The ⁹D terms of h¹⁰ with a reversed quadrupole force: a test of Hund's first rule by pair counting

Ten electrons occupy the 22 states of one l = 5 shell, without spin–orbit coupling. With n_λ the number of pairs of orbital angular momentum λ,
H = 100 n₀ − 84 n₁ − 49 n₂ − 72 n₃ − 14 n₄ − 6 n₅ + 49 n₆ + 41 n₇ + 59 n₈ − 18 n₉ − 39 n₁₀,
scaled and rounded from Coulomb repulsion on a sphere's surface, with the monopole part dropped and the quadrupole part reversed. Bound E, the lowest of the three ⁹D terms, and compare it with the term that Hund's rules pick.

Bounds are rounded outwards (lower ones down, upper ones up), the certificate's collected terms down, and the distance to Hund's term down. Gaps and percentages come from the printed numbers.

Hund's term ¹¹H occurs once and contains the determinant with m = 5, 4, 3, 2, 1, 0, −1, −2, −3, −4 up. That has n₁ = 27/11, n₃ = 63/11, n₅ = 9, n₇ = 135/11 and n₉ = 171/11, so E(¹¹H) ≈ −449.18.

Minimizing ⟨H⟩ over mean n_λ ≥ 0, under conditions that every state obeys, bounds E from below. Of the 45 pairs, spin 4 makes Y = n₁ + n₃ + n₅ + n₇ + n₉ = S(S + 1)/2 + 3·10·8/8 = 40 triplets. L = 2 fixes X = 2 n₁ + 6 n₂ + 12 n₃ + 20 n₄ + 30 n₅ + 42 n₆ + 56 n₇ + 72 n₈ + 90 n₉ + 110 n₁₀ at 6 + 10·8·30 = 2406. So E ≥ −2223.0, at n₁ = 218/11, n₉ = 222/11 and n₁₀ = 5. The squares of the charge and spin multipoles of rank k ≤ 10 can't be negative: G_k = 10 + 2 Σ R_k n_λ ≥ 0 and G′_k = 30 + 2 (Σ_(λ odd) − 3 Σ_(λ even)) R_k n_λ ≥ 0, with the 6j symbol R_k = 11(−1)^λ{5 5 λ; 5 5 k}. With v particles unpaired (the seniority), the quasi-spin Casimir gives n₀ = (10 − v)(14 − v)/44. The levels divide into 1 with v = 8 and 2 with v = 10, so n₀ ≤ 3/11.

Each step imposes the violated condition that raises the bound most. Only the closest runners-up are named, and bounds come from the unrounded minima.
1. G₃ = 10 − (2730 n₀ + 2184 n₁ + 1232 n₂ + 129 n₃ − 805 n₄ − 1260 n₅ − 1036 n₆ − 168 n₇ + 924 n₈ + 1260 n₉ − 900 n₁₀)/1365 is −37.0 there. Imposing G₃ ≥ 0 gives E ≥ −1896.5, at n₃ ≈ 19.11, n₅ ≈ 4.22, n₉ ≈ 16.67 and n₁₀ = 5. In its place, G₁₀ (which was −23) would give −1977.7, G′₃ (which was −30) would give −2127.8 and G′₁ (which was −13) would give −2158.6.
2. G₄ = 10 + (234 n₀ + 156 n₁ + 36 n₂ − 69 n₃ − 107 n₄ − 60 n₅ + 36 n₆ + 96 n₇ + 36 n₈ − 108 n₉ + 36 n₁₀)/117 is −17.3 there. Imposing G₄ ≥ 0 gives E ≥ −1347.0, at n₁ ≈ 8.29, n₃ ≈ 1.26, n₅ ≈ 15.27, n₉ ≈ 15.18 and n₁₀ = 5. In its place, G₉ (which was −10) would give −1594.5, G₁₀ (which was −3.1) would give −1704.4 and G′₁ (which was −13) would give −1751.3.
3. G₁₀ = 10 + (352716 n₀ − 293930 n₁ + 203490 n₂ − 116280 n₃ + 54264 n₄ − 20349 n₅ + 5985 n₆ − 1330 n₇ + 210 n₈ − 21 n₉ + n₁₀)/176358 is −6.41 there. Imposing G₁₀ ≥ 0 gives E ≥ −1141.2, at n₁ ≈ 0.181, n₂ ≈ 0.867, n₃ ≈ 16.10, n₇ ≈ 11.25, n₉ ≈ 12.48 and n₁₀ ≈ 4.13. In its place, G′₁ (which was −13) would give −1168.7.
4. G₆ = 10 + (13260 n₀ + 3978 n₁ − 5066 n₂ − 5032 n₃ + 2040 n₄ + 5015 n₅ − 1271 n₆ − 4878 n₇ + 4614 n₈ − 1665 n₉ + 225 n₁₀)/6630 is −14.0 there. Imposing G₆ ≥ 0 gives E ≥ −1074.9, at n₁ ≈ 2.87, n₂ ≈ 1.31, n₃ ≈ 8.96, n₅ ≈ 6.65, n₇ ≈ 7.57, n₉ ≈ 13.95 and n₁₀ ≈ 3.69. In its place, G₉ (which was −5.4) would give −1080.1.
Now all 20 hold. For a certificate, subtract the conditions with rounded multipliers, collect terms, and give all 45 pairs the lowest coefficient:
H ≥ H − 15.292 G₃ − 35.599 G₄ − 58.624 G₁₀ − 4.7254 G₆ − 99.979 (Y − 40) − 0.48065 (X − 2406)
≥ 4013.199 − 67.313 n₀ − 113.068 n₁ − 113.068 n₂ − 113.068 n₃ − 19.568 n₄ − 113.069 n₅ + 5.169 n₆ − 113.069 n₇ + 20.432 n₈ − 113.068 n₉ − 113.069 n₁₀
≥ 4013.199 − 45·113.069 ≥ −1075.0. The unrounded certificate, which isn't printed, proves the stronger −1074.9.

The best ⁹D vector in 41 determinants, with n_λ ≈ 0.07, 2.21, 0.50, 5.92, 0.77, 8.35, 1.29, 10.23, 0.57, 13.28, 1.80, gives E ≤ −484.3. Its excess of 590.7 over −1075.0 comes from the certificate's terms (multiplier times value in the unrounded state), led by 118.238·1.29 for n₆ (26%), 58.624·2.36 for G₁₀ (23%), 133.501·0.567 for n₈ (13%), 35.599·2.03 for G₄ (12%) and 93.501·0.769 for n₄ (12%). The linear program (7 ms) leaves a gap of 1683% of 35.1, that vector's distance to ¹¹H. For O cubic in the fermion operators, O†O + OO† ≥ 0 has no three-body part. These T1 and T2 conditions (0.2 s) raise the bound to −767.7 (gap 807%).
So −318.6 ≤ E − E(¹¹H) ≤ −35.1, with the lower bound from the run with T1 and T2, whose own certificate isn't printed. The trial state proves that ¹¹H isn't the ground term.

Lower and upper bounds on the lowest term of each of these types, measured from ¹¹H:
term | how many | linear program | + T1, T2 | at most
⁹S | 1 | −606.1 | −286.2 | 104.9
⁹P | 1 | −627.7 | −315.8 | 69.4
⁹D | 3 | −625.8 | −318.6 | −35.1
⁹F | 3 | −622.9 | −314.4 | −6.9
⁹G | 5 | −619.1 | −308.2 | −66.0
⁹H | 4 | −614.3 | −300.0 | −16.1
⁹I | 5 | −608.5 | −289.4 | −65.1
⁹K | 4 | −601.8 | −275.0 | 6.8
⁹L | 4 | −594.1 | −257.6 | −30.3